Where Temple's bound loses for ¹Σ⁺, ³Σ⁺ and ³Π in Li₂⁴⁺ beside a charge −1 (line, R = 1.25 bohr)

Two electrons move in the continuum around fixed point charges: Li(1), Li(2) and X lie on a line in that order, with spacing R, where R = 1.25. In atomic units Ĥ = h₁ + h₂ + 1/r₁₂, with h = −∇²/2 − 3/r_Li(1) − 3/r_Li(2) + 1/r_X. Energies omit the Coulomb energy among the centres, −3/1.25 + 9/1.25 − 3/2.5 = 3.6. The point group is C∞v, of whose rotations about the z axis only multiples of 45° are used to sort the states. In each of the sectors ¹Σ⁺ (totally symmetric), ³Σ⁺ and ³Π (transforming like x), the levels are E₀ ≤ E₁ ≤ …, with each multiplet counted once. How is a trial function's residual spread over kinetic energy, and what does weighting it gain?

Bounds are rounded outwards (lower ones and ρ down, upper ones up), and gaps and percentages come from the printed numbers. Gaps, w and w·m are rounded up, and shares of ‖r‖² down.

Certified lower bounds on the levels of h include −6.836 (1σ), −5.662 (2σ), −2.753 (1π), −2.235 (3σ), −2.002 (4σ) and −1.589 (2π). Their sums bound the levels of Ĥ, as the repulsion is positive. Bazley's projection, 1/r₁₂ ≥ (Q r₁₂ Q)⁻¹ with Q spanned by the pairs of 38 orbitals, restores part of it:

sector | some low configurations without repulsion | Bazley's E₀ ≥ | Bazley's E₁ ≥
¹Σ⁺ | (1σ)² −13.672, 1σ 2σ −12.498, (2σ)² −11.324 | −12.440 | −10.923
³Σ⁺ | 1σ 2σ −12.498, 1σ 3σ −9.071, 1σ 4σ −8.838 | −11.693 | −8.485
³Π | 1σ 1π −9.589, 1σ 2π −8.425, 2σ 1π −8.415 | −8.841 | −7.894

For a normalized ψ of K symmetrized correlated Gaussians, λ = ⟨Ĥ⟩ is an upper bound and r = (Ĥ − λ)ψ is the residual. If λ < ρ ≤ E₁, then (Ĥ − E₀)(Ĥ − ρ) ≥ 0, which gives Temple's E₀ ≥ λ − ‖r‖²/(ρ − λ). Even with half its kinetic energy, h is certified to stay above −12.2. So with T the electrons' kinetic energy and any s > 0, Ĥ + c ≥ (T + s)/2 for c = 24.4 + s/2. Dividing the product by Ĥ + c discounts the residual's short wavelengths, and gives the weighted bound E₀ ≥ λ − μ(ρ + c)/(ρ − λ) for a certified μ ≥ 2⟨r|(T + s)⁻¹|r⟩. Both norms are rounded up far enough to cover the rounding of λ.

Both norms come from m(t) = ⟨r|exp(−tT)|r⟩, in which kinetic energies above about 1/t are damped: ‖r‖² = m(0), and μ must be at least 2∫exp(−st)m(t)dt over t > 0. That integrand is convex, so trapezoids overestimate it, and any μ ≥ Σ w·m will do. The weight w is exp(−st) times the lengths of the intervals beside t, with 2/s for the unbounded one. Each sector's first table has m for several bases, and that sum for the largest, all rounded up. Its second compares some smaller bases' gaps with their error, estimated by the height δ of their λ above the best one.

¹Σ⁺ has ρ = −10.923, s = 5 and c = 26.9:

t | m, K = 16 | m, K = 64 | m, K = 256 | w | w·m
0 | 18.3 | 3.30 | 0.434 | 1.00×10⁻⁶ | 4.34×10⁻⁷
1×10⁻⁶ | not computed | not computed | 0.0239 | 5.00×10⁻⁶ | 1.20×10⁻⁷
5×10⁻⁶ | not computed | not computed | 0.00665 | 1.90×10⁻⁵ | 1.27×10⁻⁷
2×10⁻⁵ | not computed | 0.502 | 0.00248 | 9.50×10⁻⁵ | 2.36×10⁻⁷
0.0001 | 9.22 | 0.143 | 0.000810 | 0.000480 | 3.89×10⁻⁷
0.0005 | 3.79 | 0.0439 | 0.000293 | 0.00190 | 5.57×10⁻⁷
0.002 | 1.14 | 0.0139 | 0.000110 | 0.00941 | 1.04×10⁻⁶
0.01 | 0.242 | 0.00326 | 2.50×10⁻⁵ | 0.0457 | 1.15×10⁻⁶
0.05 | 0.0442 | 0.000521 | 3.00×10⁻⁶ | 0.148 | 4.44×10⁻⁷
0.2 | 0.00676 | 5.65×10⁻⁵ | 2.59×10⁻⁷ | 0.203 | 5.26×10⁻⁸

The sum is at most 4.55×10⁻⁶. With μ = 4.55×10⁻⁶ and λ = −12.3827938 the gap is 4.55×10⁻⁶·15.977/1.4597938 ≤ 0.0000498, against Temple's 0.434/1.4597938 ≤ 0.298. So E₀ ∈ [−12.3828436, −12.3827938].

K | λ | δ | ‖r‖² | μ | Temple gap/δ | weighted gap/δ
4 | −12.082 | 0.301 | 38.3 | 0.525 | 110 | 24
8 | −12.298 | 0.0848 | 27.0 | 0.178 | 232 | 24
16 | −12.363 | 0.0198 | 18.3 | 0.0433 | 642 | 24
32 | −12.3805 | 0.00229 | 7.43 | 0.00598 | 2226 | 29
64 | −12.38256 | 0.000234 | 3.30 | 0.000636 | 9662 | 30

³Σ⁺ has ρ = −8.485, s = 5 and c = 26.9:

t | m, K = 16 | m, K = 64 | m, K = 256 | w | w·m
0 | 13.6 | 2.34 | 0.403 | 1.00×10⁻⁶ | 4.03×10⁻⁷
1×10⁻⁶ | not computed | not computed | 0.0107 | 5.00×10⁻⁶ | 5.35×10⁻⁸
5×10⁻⁶ | not computed | 0.453 | 0.00351 | 1.90×10⁻⁵ | 6.67×10⁻⁸
2×10⁻⁵ | not computed | 0.160 | 0.00155 | 9.50×10⁻⁵ | 1.48×10⁻⁷
0.0001 | 3.96 | 0.0524 | 0.000651 | 0.000480 | 3.13×10⁻⁷
0.0005 | 1.05 | 0.0151 | 0.000269 | 0.00190 | 5.12×10⁻⁷
0.002 | 0.371 | 0.00530 | 0.000107 | 0.00941 | 1.01×10⁻⁶
0.01 | 0.110 | 0.00140 | 2.20×10⁻⁵ | 0.0457 | 1.01×10⁻⁶
0.05 | 0.0189 | 0.000243 | 2.45×10⁻⁶ | 0.148 | 3.63×10⁻⁷
0.2 | 0.00232 | 2.81×10⁻⁵ | 2.38×10⁻⁷ | 0.203 | 4.84×10⁻⁸

The sum is at most 3.93×10⁻⁶. With μ = 3.93×10⁻⁶ and λ = −11.6776212 the gap is 3.93×10⁻⁶·18.415/3.1926212 ≤ 0.0000227, against Temple's 0.403/3.1926212 ≤ 0.127. So E₀ ∈ [−11.6776439, −11.6776212].

K | λ | δ | ‖r‖² | μ | Temple gap/δ | weighted gap/δ
4 | −11.491 | 0.187 | 40.4 | 0.356 | 72 | 12
8 | −11.639 | 0.0386 | 21.8 | 0.0669 | 179 | 10
16 | −11.6699 | 0.00772 | 13.6 | 0.0171 | 553 | 13
32 | −11.6765 | 0.00112 | 6.21 | 0.00258 | 1737 | 13
64 | −11.67752 | 0.000101 | 2.34 | 0.000246 | 7257 | 14

³Π has ρ = −7.894, s = 5 and c = 26.9 (its Gaussians also reach ³Φ, which Bazley's bound puts above −7.416):

t | m, K = 16 | m, K = 64 | m, K = 256 | w | w·m
0 | 7.94 | 1.38 | 0.523 | 5.00×10⁻⁶ | 2.62×10⁻⁶
5×10⁻⁶ | not computed | not computed | 0.0309 | 2.00×10⁻⁵ | 6.18×10⁻⁷
2×10⁻⁵ | not computed | 0.195 | 0.0111 | 9.50×10⁻⁵ | 1.06×10⁻⁶
0.0001 | 3.47 | 0.0851 | 0.00306 | 0.000480 | 1.47×10⁻⁶
0.0005 | 1.22 | 0.0264 | 0.00112 | 0.00190 | 2.13×10⁻⁶
0.002 | 0.406 | 0.0103 | 0.000490 | 0.00941 | 4.62×10⁻⁶
0.01 | 0.145 | 0.00340 | 0.000161 | 0.0457 | 7.36×10⁻⁶
0.05 | 0.0314 | 0.000751 | 3.21×10⁻⁵ | 0.148 | 4.76×10⁻⁶
0.2 | 0.00450 | 0.000105 | 3.90×10⁻⁶ | 0.203 | 7.92×10⁻⁷

The sum is at most 2.55×10⁻⁵. With μ = 2.55×10⁻⁵ and λ = −8.821753 the gap is 2.55×10⁻⁵·19.006/0.927753 ≤ 0.000523, against Temple's 0.523/0.927753 ≤ 0.564. So E₀ ∈ [−8.822276, −8.821753].

K | λ | δ | ‖r‖² | μ | Temple gap/δ | weighted gap/δ
2 | −8.354 | 0.468 | 21.7 | 0.418 | 101 | 37
4 | −8.662 | 0.160 | 19.8 | 0.265 | 161 | 41
8 | −8.771 | 0.0508 | 11.4 | 0.0665 | 256 | 28
16 | −8.811 | 0.0108 | 7.94 | 0.0208 | 802 | 40
32 | −8.8202 | 0.00155 | 3.94 | 0.00330 | 2744 | 44

At most 2.72 m(t) of ‖r‖² can lie at kinetic energies T < 1/t, so the rest lies higher. That share is shown for the largest basis, using a lower bound on its ‖r‖². The table also gives the factors by which the error and the two norms fall as K grows, and the enclosure's width relative to the ionization energy (the ion's ground energy, from a separate trial function, less this level's upper bound: −6.833 + 12.382 = 5.549 for ¹Σ⁺, −6.833 + 11.677 = 4.844 for ³Σ⁺, −6.833 + 8.821 = 1.988 for ³Π).

sector | share of ‖r‖² | K | δ falls by | μ by | ‖r‖² by | width | seconds for the largest basis
¹Σ⁺ | 1 − 2.72·0.0239/0.432 ≥ 84% at T > 1000000 | 16 → 64 | 85 | 68 | 5.5 | 0.00090% | 42
³Σ⁺ | 1 − 2.72·0.0107/0.402 ≥ 92% at T > 1000000 | 16 → 64 | 76 | 70 | 5.8 | 0.00047% | 37
³Π | 1 − 2.72·0.0309/0.521 ≥ 83% at T > 200000 | 8 → 32 | 33 | 20 | 2.9 | 0.026% | 61